BN¹⁰⁺ at a bond length of 0.16: a two-sided bound from Temple's inequality, with a James–Coolidge function

Electrons 1 and 2 move around two fixed nuclei on the z axis: A, of charge 7, at z = −0.08, and B, of charge 5, at z = 0.08. Electron 1's distances from them are a₁ and b₁, electron 2's are a₂ and b₂, u is the distance between the electrons, and ∇ acts on the coordinates of both. E is the ground-state energy. In atomic units, without the constant Coulomb energy between A and B,
  H = −∇²/2 + V, with V = −7/a₁ − 7/a₂ − 5/b₁ − 5/b₂ + 1/u.
The task is to bound E from both sides, without a basis set. Proved bounds are rounded outwards at each step, starting from unrounded values, and the window comes from the printed bounds.

Use the prolate spheroidal coordinates λ₁ = (a₁ + b₁)/0.16 and μ₁ = (a₁ − b₁)/0.16, let p₁ = λ₁² − μ₁², and likewise for electron 2, so that V = 1/u − 150λ₁/p₁ − 150λ₂/p₂ + 25μ₁/p₁ + 25μ₂/p₂. The ground state is unique and positive, so it is a function of λ₁, μ₁, λ₂, μ₂ and u that is symmetric in 1 and 2. With Δ = ∇²,
  |∇λ₁|² = 625(λ₁² − 1)/(4p₁), |∇μ₁|² = 625(1 − μ₁²)/(4p₁), |∇u|² = 2, Δλ₁ = 625λ₁/(2p₁), Δμ₁ = −625μ₁/(2p₁), Δu = 4/u,
  ∇λ₁·∇u = (λ₁(p₁ − λ₂² − μ₂² + 156.25u²) + 2λ₂μ₁μ₂)/(2up₁),
  ∇μ₁·∇u = −(μ₁(−p₁ − λ₂² − μ₂² + 156.25u²) + 2λ₁λ₂μ₂)/(2up₁),
and likewise with 1 and 2 exchanged. The other products of gradients are 0.

Let E₁ be the next level among states of this form. On these states (H − E)(H − E₁) ≥ 0, as no level lies between. For a trial state with mean ⟨H⟩ < E₁ and variance σ² = ⟨H²⟩ − ⟨H⟩², that gives
  ⟨H⟩ − σ²/(E₁ − ⟨H⟩) ≤ E ≤ ⟨H⟩ (Temple's inequality).
E₁ may be replaced by a proved lower bound that is still above ⟨H⟩, but not by a variational estimate, which is too high. So first bound E₁ from below.

Leaving out the repulsion can only lower each level, and leaves sums of two orbital energies. The two orbitals have opposite angular momenta about the axis, and a larger angular momentum costs more. The lowest such state of this form is 1σ², and every other is at least as high as 1σ2σ or 1π².

To bound the orbital energies from below, let T = (k² − ∇²)/2 for one electron, and let −U be its attraction to the nuclei. By the Birman–Schwinger principle, it has as many levels below −k²/2 as kT⁻¹U has eigenvalues above k. For one nucleus of charge Z, that operator's eigenvalues are Z/n, and its eigenfunctions are the Sturmians of shell n, which are hydrogen-like orbitals that all have the exponent k. Keep the shells n ≤ N on each nucleus, and raise its other eigenvalues to Z/(N + 1). The result is the constant 12/(N + 1) plus an operator of finite rank, whose eigenvalues come from the Sturmians' overlaps, such as (1 + kR) exp(−kR) for two 1s Sturmians a distance R apart. Solving for k, separately for each parity in x and y, gives these lower bounds:
  orbital | N = 1 | N = 2 | N = 3
  1σ | −55.76 | −54.19 | −53.88
  2σ | −23.62 | −20.72 | −20.32
  1π | −18.01 | −17.27 | −17.19
Those for N = 3 were verified in interval arithmetic. They give −74.20 for 1σ2σ and −34.38 for 1π², which proves E₁ ≥ −74.2.

Now take ψ = P exp(−S), with P a polynomial and S = α(λ₁ + λ₂) + β(μ₁ + μ₂). Then
  Hψ = (WP + ∇S·∇P − ΔP/2) exp(−S), with W = V + ΔS/2 − |∇S|²/2.
If every term of P has a factor 1 + u/2 or u², the pole 1/u cancels. The variance is the mean square of Hψ/ψ − ⟨H⟩, the deviation of the local energy. The tables of regions show where that is large, but do not steer the search. Each round screens the unused terms in a fixed list of 46, with rough integrals and exponents. It shortlists the three that look best and, at random, up to three that look poorer, optimizes these more accurately, and keeps whichever gives the least σ². From round 4 on, it also keeps the runner-up, not counting near-ties, if that cuts σ² by a further 12% or so. For each state that is kept, P is optimized again after S is rounded. These rounds are only computed, and the last state is then treated rigorously.

Start with S = 0.8(λ₁ + λ₂) + 0.2(μ₁ + μ₂) and P = 1 + u/2.
Then ⟨H⟩ ≈ −101.2 and σ² ≈ 150. Temple's correction is about 150/27 ≈ 5.6.

Round 1. Of five regions, which may overlap, these have the largest shares of the variance:
  region | probability | share of σ² | mean deviation there
  an electron within 0.05 of a nucleus | 12% | 56% | −10
  μ₁μ₂ > 0.4 | 10% | 21% | −11
  μ₁μ₂ < −0.4 | 10% | 20% | −10
With the parameters that minimize σ² for each shortlisted term:
  term | its coefficient | ⟨H⟩ | σ²
  (1 + u/2)(λ₁μ₂² + λ₂μ₁²) | 0.036 | −101.56 | 36.0
  (1 + u/2)(μ₁² + μ₂²) | 0.11 | −101.61 | 6.73
  u³(μ₁²μ₂ + μ₁μ₂²) | no gain (meaning under about 1%)
  u²(λ₁² + λ₂²) | no gain
  (1 + u/2)(λ₁μ₁² + λ₂μ₂²) | 0.093 | −101.46 | 33.9
Keep (1 + u/2)(μ₁² + μ₂²). Rounded, S = 0.77(λ₁ + λ₂) + 0.17(μ₁ + μ₂) and P = (1 + u/2)(1 + 0.11(μ₁² + μ₂²)).
Then ⟨H⟩ ≈ −101.61 and σ² ≈ 6.8. Temple's correction is about 6.8/27 ≈ 0.25.

Round 2. Of five regions, which may overlap, these have the largest shares of the variance:
  region | probability | share of σ² | mean deviation there
  u < 0.1 | 7% | 20% | −2.8
  an electron within 0.05 of a nucleus | 12% | 25% | 0.1
  μ₁μ₂ > 0.4 | 11% | 21% | −2.0
With the parameters that minimize σ² for each shortlisted term:
  term | its coefficient | ⟨H⟩ | σ²
  u³ | −0.78 | −101.64 | 4.59
  u²(λ₁²μ₁ + λ₂²μ₂) | 0.0041 | −101.61 | 6.66
  (1 + u/2)(λ₁²λ₂ + λ₁λ₂²) | −0.00030 | −101.61 | 6.46
  u²(λ₁ + λ₂) | −0.065 | −101.64 | 4.24
  u² | −0.61 | −101.65 | 2.89
Keep u². Rounded, S = 0.76(λ₁ + λ₂) + 0.17(μ₁ + μ₂) and P = (1 + u/2)(1 + 0.114(μ₁² + μ₂²)) − 0.6u².
Then ⟨H⟩ ≈ −101.65 and σ² ≈ 2.9. Temple's correction is about 2.9/27 ≈ 0.11.

Round 3. Of five regions, which may overlap, these have the largest shares of the variance:
  region | probability | share of σ² | mean deviation there
  u < 0.1 | 7% | 18% | −1.1
  an electron within 0.05 of a nucleus | 12% | 43% | 0.4
  μ₁μ₂ > 0.4 | 11% | 22% | −0.1
With the parameters that minimize σ² for each shortlisted term:
  term | its coefficient | ⟨H⟩ | σ²
  λ₁λ₂(1 + u/2) | no gain
  (1 + u/2)(λ₁μ₂ + λ₂μ₁) | no gain
  (1 + u/2)(μ₁³ + μ₂³) | 0.0064 | −101.65 | 2.50
  u²(λ₁ + λ₂) | no gain
  u²(μ₁³ + μ₂³) | 0.053 | −101.65 | 2.69
One more, within 2% of the best, is left out of the table.
Keep (1 + u/2)(μ₁³ + μ₂³). Rounded, S = 0.759(λ₁ + λ₂) + 0.177(μ₁ + μ₂) and P = (1 + u/2)(1 + 0.116(μ₁² + μ₂²) + 0.007(μ₁³ + μ₂³)) − 0.6u².
Then ⟨H⟩ ≈ −101.65 and σ² ≈ 2.5. Temple's correction is about 2.5/27 ≈ 0.093.

Round 4. Of five regions, which may overlap, these have the largest shares of the variance:
  region | probability | share of σ² | mean deviation there
  an electron within 0.05 of a nucleus | 12% | 40% | 0.5
  an electron over 0.3 from both nuclei | 13% | 20% | 0.8
  μ₁μ₂ > 0.4 | 12% | 25% | 0.1
With the parameters that minimize σ² for each shortlisted term:
  term | its coefficient | ⟨H⟩ | σ²
  u³ | 0.38 | −101.65 | 2.35
  (1 + u/2)(λ₁μ₁μ₂ + λ₂μ₁μ₂) | −0.0015 | −101.65 | 2.46
  (1 + u/2)(λ₁μ₂² + λ₂μ₁²) | −0.0017 | −101.65 | 2.44
  (1 + u/2)(λ₁³ + λ₂³) | −0.00020 | −101.65 | 2.34
  u³(μ₁²μ₂ + μ₁μ₂²) | no gain
  (1 + u/2)(λ₁² + λ₂²) | −0.0024 | −101.66 | 2.12
Keep (1 + u/2)(λ₁² + λ₂²). Rounded, S = 0.752(λ₁ + λ₂) + 0.177(μ₁ + μ₂) and P = (1 + u/2)(1 + 0.114(μ₁² + μ₂²) + 0.006(μ₁³ + μ₂³) − 0.002(λ₁² + λ₂²)) − 0.5u².
Then ⟨H⟩ ≈ −101.66 and σ² ≈ 2.2. Temple's correction is about 2.2/27 ≈ 0.081.

Round 5. Of five regions, which may overlap, these have the largest shares of the variance:
  region | probability | share of σ² | mean deviation there
  u < 0.1 | 7% | 22% | −1.5
  an electron within 0.05 of a nucleus | 12% | 41% | within ±0.05
  μ₁μ₂ > 0.4 | 11% | 28% | −0.1
With the parameters that minimize σ² for each shortlisted term:
  term | its coefficient | ⟨H⟩ | σ²
  u³(μ₁² + μ₂²) | −0.10 | −101.66 | 2.02
  u³(μ₁ + μ₂) | no gain
  u²(λ₁ + λ₂) | 0.049 | −101.66 | 1.80
  μ₁μ₂u² | −0.085 | −101.66 | 2.06
  u³ | 0.60 | −101.66 | 1.75
One more, within 2% of the best, is left out of the table.
Keep u³. Rounded, S = 0.748(λ₁ + λ₂) + 0.177(μ₁ + μ₂) and P = (1 + u/2)(1 + 0.113(μ₁² + μ₂²) + 0.006(μ₁³ + μ₂³) − 0.003(λ₁² + λ₂²)) − 0.8u² + 0.6u³.
Then ⟨H⟩ ≈ −101.66 and σ² ≈ 1.8. Temple's correction is about 1.8/27 ≈ 0.067.

Round 6. With the parameters that minimize σ² for each shortlisted term:
  term | its coefficient | ⟨H⟩ | σ²
  u²(λ₁μ₁ + λ₂μ₂) | no gain
  (1 + u/2)(λ₁ + λ₂) | 0.074 | −101.66 | 1.16
  (1 + u/2)(λ₁²μ₂ + λ₂²μ₁) | no gain
  u²(λ₁μ₂² + λ₂μ₁²) | −0.020 | −101.66 | 1.35
  u²(μ₁² + μ₂²) | −0.11 | −101.66 | 1.34
Keep (1 + u/2)(λ₁ + λ₂). Rounded, S = 0.798(λ₁ + λ₂) + 0.177(μ₁ + μ₂) and P = (1 + u/2)(1 + 0.14(μ₁² + μ₂²) + 0.008(μ₁³ + μ₂³) − 0.0065(λ₁² + λ₂²) + 0.073(λ₁ + λ₂)) − u² + 0.8u³.
Then ⟨H⟩ ≈ −101.66 and σ² ≈ 1.2. Temple's correction is about 1.2/27 ≈ 0.044.

Round 7. Of five regions, which may overlap, these have the largest shares of the variance:
  region | probability | share of σ² | mean deviation there
  an electron within 0.05 of a nucleus | 13% | 42% | −0.1
  an electron over 0.3 from both nuclei | 12% | 19% | −0.5
  μ₁μ₂ > 0.4 | 11% | 29% | −0.2
With the parameters that minimize σ² for each shortlisted term:
  term | its coefficient | ⟨H⟩ | σ²
  (1 + u/2)(λ₁μ₂² + λ₂μ₁²) | 0.0050 | −101.661 | 1.05
  (1 + u/2)(λ₁²λ₂ + λ₁λ₂²) | −0.00031 | −101.661 | 1.06
  u⁴ | −0.77 | −101.660 | 1.12
  (1 + u/2)(λ₁³ + λ₂³) | 0.0011 | −101.662 | 0.882
  μ₁μ₂u³ | −0.16 | −101.660 | 1.14
  u²(μ₁ + μ₂) | no gain
Keep (1 + u/2)(λ₁³ + λ₂³). Rounded, S = 0.79(λ₁ + λ₂) + 0.177(μ₁ + μ₂) and P = (1 + u/2)(1 + 0.14(μ₁² + μ₂²) + 0.008(μ₁³ + μ₂³) − 0.014(λ₁² + λ₂²) + 0.078(λ₁ + λ₂) + 0.001(λ₁³ + λ₂³)) − 0.93u² + 0.58u³.
Then ⟨H⟩ ≈ −101.662 and σ² ≈ 0.89. Temple's correction is about 0.89/27 ≈ 0.033.

Round 8. With the parameters that minimize σ² for each shortlisted term:
  term | its coefficient | ⟨H⟩ | σ²
  u³(λ₁ + λ₂) | −0.082 | −101.663 | 0.793
  u²(λ₁μ₁² + λ₂μ₂²) | −0.014 | −101.662 | 0.872
  u⁴ | −1.2 | −101.662 | 0.804
  u³(λ₁μ₂ + λ₂μ₁) | no gain
  u³(μ₁ + μ₂) | no gain
  u²(λ₁² + λ₂²) | −0.012 | −101.663 | 0.777
Keep u²(λ₁² + λ₂²). Rounded, S = 0.791(λ₁ + λ₂) + 0.177(μ₁ + μ₂) and P = (1 + u/2)(1 + 0.14(μ₁² + μ₂²) + 0.0077(μ₁³ + μ₂³) − 0.017(λ₁² + λ₂²) + 0.084(λ₁ + λ₂) + 0.0016(λ₁³ + λ₂³)) − u² + 1.3u³ − 0.012u²(λ₁² + λ₂²).
Then ⟨H⟩ ≈ −101.663 and σ² ≈ 0.79. Temple's correction is about 0.79/27 ≈ 0.029.

Round 9. Of five regions, which may overlap, these have the largest shares of the variance:
  region | probability | share of σ² | mean deviation there
  u < 0.1 | 7% | 21% | −0.3
  an electron within 0.05 of a nucleus | 13% | 46% | 0.1
  μ₁μ₂ > 0.4 | 11% | 32% | within ±0.05
With the parameters that minimize σ² for each shortlisted term:
  term | its coefficient | ⟨H⟩ | σ²
  (1 + u/2)(λ₁λ₂μ₁ + λ₁λ₂μ₂) | no gain
  u²(λ₁λ₂μ₁ + λ₁λ₂μ₂) | no gain
  μ₁μ₂u² | −0.090 | −101.663 | 0.742
  u²(μ₁³ + μ₂³) | no gain
Two more, within 2% of the best, are left out of the table.
Keep μ₁μ₂u². Rounded, S = 0.795(λ₁ + λ₂) + 0.177(μ₁ + μ₂) and P = (1 + u/2)(1 + 0.142(μ₁² + μ₂²) + 0.008(μ₁³ + μ₂³) − 0.016(λ₁² + λ₂²) + 0.09(λ₁ + λ₂) + 0.0015(λ₁³ + λ₂³)) − 1.1u² + 1.1u³ − 0.01u²(λ₁² + λ₂²) − 0.09μ₁μ₂u².
Then ⟨H⟩ ≈ −101.663 and σ² ≈ 0.77. Temple's correction is about 0.77/27 ≈ 0.029.

Round 10. With the parameters that minimize σ² for each shortlisted term:
  term | its coefficient | ⟨H⟩ | σ²
  (1 + u/2)(λ₁μ₂² + λ₂μ₁²) | 0.0033 | −101.663 | 0.696
  u³(μ₁² + μ₂²) | −0.066 | −101.663 | 0.730
  u²(λ₁μ₁μ₂ + λ₂μ₁μ₂) | 0.033 | −101.663 | 0.713
  u²(μ₁ + μ₂) | no gain
One more, within 2% of the best, is left out of the table.
Keep (1 + u/2)(λ₁μ₂² + λ₂μ₁²). Rounded, S = 0.811(λ₁ + λ₂) + 0.177(μ₁ + μ₂) and P = (1 + u/2)(1 + 0.144(μ₁² + μ₂²) + 0.008(μ₁³ + μ₂³) − 0.017(λ₁² + λ₂²) + 0.117(λ₁ + λ₂) + 0.0016(λ₁³ + λ₂³) + 0.003(λ₁μ₂² + λ₂μ₁²)) − 1.2u² + 1.2u³ − 0.01u²(λ₁² + λ₂²) − 0.1μ₁μ₂u².
Then ⟨H⟩ ≈ −101.663 and σ² ≈ 0.72. Temple's correction is about 0.72/27 ≈ 0.027.

Round 11. Of five regions, which may overlap, these have the largest shares of the variance:
  region | probability | share of σ² | mean deviation there
  u < 0.1 | 7% | 20% | −0.1
  an electron within 0.05 of a nucleus | 13% | 48% | within ±0.05
  μ₁μ₂ > 0.4 | 11% | 34% | −0.1
With the parameters that minimize σ² for each shortlisted term:
  term | its coefficient | ⟨H⟩ | σ²
  μ₁μ₂u³ | 0.53 | −101.663 | 0.653
  u²(μ₁² + μ₂²) | −0.090 | −101.663 | 0.643
  u²(λ₁ + λ₂) | 0.13 | −101.663 | 0.624
  (1 + u/2)(λ₁μ₂ + λ₂μ₁) | no gain
Keep u²(λ₁ + λ₂). Rounded, S = 0.824(λ₁ + λ₂) + 0.177(μ₁ + μ₂) and P = (1 + u/2)(1 + 0.148(μ₁² + μ₂²) + 0.009(μ₁³ + μ₂³) − 0.02(λ₁² + λ₂²) + 0.143(λ₁ + λ₂) + 0.002(λ₁³ + λ₂³) + 0.0057(λ₁μ₂² + λ₂μ₁²)) − 1.5u² + 0.8u³ − 0.025u²(λ₁² + λ₂²) − 0.17μ₁μ₂u² + 0.13u²(λ₁ + λ₂).
Then ⟨H⟩ ≈ −101.663 and σ² ≈ 0.65. Temple's correction is about 0.65/27 ≈ 0.024.
One more round still finds a gain, but only 11 rounds were planned, so stop here.

For the last state kept, Neumann's expansion of 1/u reduces the integrals to one dimension, where they were enclosed in interval arithmetic. One term of (Hψ)² has a factor 1/u², which that expansion can't treat. It is the square of a vector's component along the line between the electrons, and where they are close it was bounded by the whole vector's square, which adds a little to the variance. The result is ⟨H⟩ ≈ −101.66292 and σ² ≤ 0.651. Temple's correction is at most 0.651/27.4 ≤ 0.0238, which proves −101.6868 ≤ E ≤ −101.6629, a window of 0.024.